Where are the electrons of Cr¹⁷⁺?

Cr¹⁷⁺ (nitrogen-like chromium) has 7 electrons and a fixed nucleus, with H = Σᵢ(−½∇ᵢ² − 24/rᵢ) + W (continuum, nonrelativistic, atomic units), where W sums 1/rᵢⱼ over 21 pairs. Let n count the electrons within R of the nucleus. Bound ⟨n⟩ in an exact ground state, of energy E, for R = 0.1, 0.24 and 0.34 bohr.

Bounds are rounded outwards (lower ones down, upper ones up). The gap and percentages come from the printed numbers.

The Hartree–Fock determinant 1s² 2s² 2p³ ⁴S° gives E ≤ −836.5. So for any number t, a lower bound L on H + tn gives, in the ground state, t⟨n⟩ ≥ L − E ≥ L + 836.5. Smearing the 7 electrons to Gaussians of width s lowers their repulsion, and their difference from a screening charge (charges q shaped like exp(−r²/a²)) has a positive Coulomb energy. Dropping that square gives Onsager's inequality W ≥ Σᵢu(rᵢ) − D, with u(r) = maxₛ[Σq erf(r/√(a² + s²))/r − 1/(√(2π)s)] and D = ΣΣqq′/√(π(a² + a′²)). That leaves independent electrons, whose lowest levels we add up. At t = 0, (q, a) = (1.44, 0.062), (2.25, 0.15), (3.3, 0.3) gives D ≤ 106.30 (the unrounded sum of self-energies near 13.3, 13.5, 14.5 and cross terms near 22.5, 17.5, 25.0). At a few radii, with one term for each Gaussian and the smeared electron's self-energy last, adding the terms as rounded:

r | best s | u(r) | screened charge 24 − ru
0.05 | 0.052 | 17.8 + 15.5 + 12.1 − 7.7 = 37.7 | 22.1
0.1 | 0.071 | 12.5 + 13.6 + 11.7 − 5.6 = 32.2 | 20.8
0.2 | 0.11 | 7.0 + 9.8 + 10.3 − 3.6 = 23.5 | 19.3
0.5 | 0.27 | 2.85 + 4.40 + 6.07 − 1.48 = 11.84 | 18.1

Lower bounds on the filled levels of −½∇² − 24/r + u are 1s² −251.83, 2s² −50.89, 2p³ −48.54, so E ≥ −751.06 − 106.30 ≥ −857.4. That gap, 20.9 or 2.5% of the upper bound's size, gets divided by t, so t can't be small, while a large t distorts the atom.

The term tn is a barrier of radius R for t > 0, which bounds the count from below, and a well for t < 0, which bounds it from above. The screening is refitted each time. The table has the best t of a round series, and, if that gives information, a smaller and a larger one.

R | t | L | count
0.1 | 50 | −760.6 | ≥ 1.51
0.1 | 100 | −670.5 | ≥ 1.66
0.1 | 200 | −526.2 | ≥ 1.55
0.1 | −30 | −919.1 | ≤ 2.76
0.1 | −70 | −1008.1 | ≤ 2.46
0.1 | −150 | −1224.9 | ≤ 2.59
0.24 | 15 | −792.9 | ≥ 2.90
0.24 | 30 | −736.9 | ≥ 3.32
0.24 | 70 | −620.4 | ≥ 3.08
0.24 | −15 | −930.1 | ≤ 6.24
0.24 | −30 | −1014.0 | ≤ 5.92
0.24 | −70 | −1256.8 | ≤ 6.01
0.34 | 15 | −770.8 | ≥ 4.38
0.34 | 30 | −696.7 | ≥ 4.66
0.34 | 70 | −572.3 | ≥ 3.77
0.34 | −50 | −1180.8 | ≤ 6.89
0.34 | −100 | −1521.8 | ≤ 6.86
0.34 | −200 | −2212.9 | ≤ 6.89

For the barrier of height 30 and radius 0.24, (q, a) = (1.61, 0.068), (1.82, 0.19), (3.55, 0.37) gives D ≤ 86.81 and, per electron, the lower bounds 1s² −226.99, 2s² −42.78, 2p³ −36.83, so H + tn ≥ −650.03 − 86.81 ≥ −736.9. Hence ⟨n⟩ ≥ (−736.9 + 836.5)/30 ≥ 3.32. Keeping the screening of t = 0 would give only 3.26.

For the well of depth 30 and radius 0.24, (q, a) = (1.28, 0.06), (2.67, 0.13), (3.03, 0.23) gives D ≤ 128.60 and, per electron, the lower bounds 1s² −276.56, 2p⁵ −66.44, so H + tn ≥ −885.32 − 128.60 ≥ −1014.0. Hence ⟨n⟩ ≤ (−1014.0 + 836.5)/(−30) ≤ 5.92. Keeping the screening of t = 0 would give only 5.98.

Taking the best rows, and that the count lies between 0 and 7:

R | subshells with ⟨r⟩ < R | determinant's count | certified count | enclosed charge 24 − ⟨n⟩
0.1 | 1s | 1.98 | 1.66 to 2.46 | 21.54 to 22.34
0.24 | 1s 2p | 4.48 | 3.32 to 5.92 | 18.08 to 20.68
0.34 | 1s 2s 2p | 5.98 | 4.66 to 6.86 | 17.14 to 19.34

The intervals span 40%, 58% and 37% of the determinant's counts. On average at most 2.34 electrons lie beyond 0.34 bohr, and at least 0.14 do.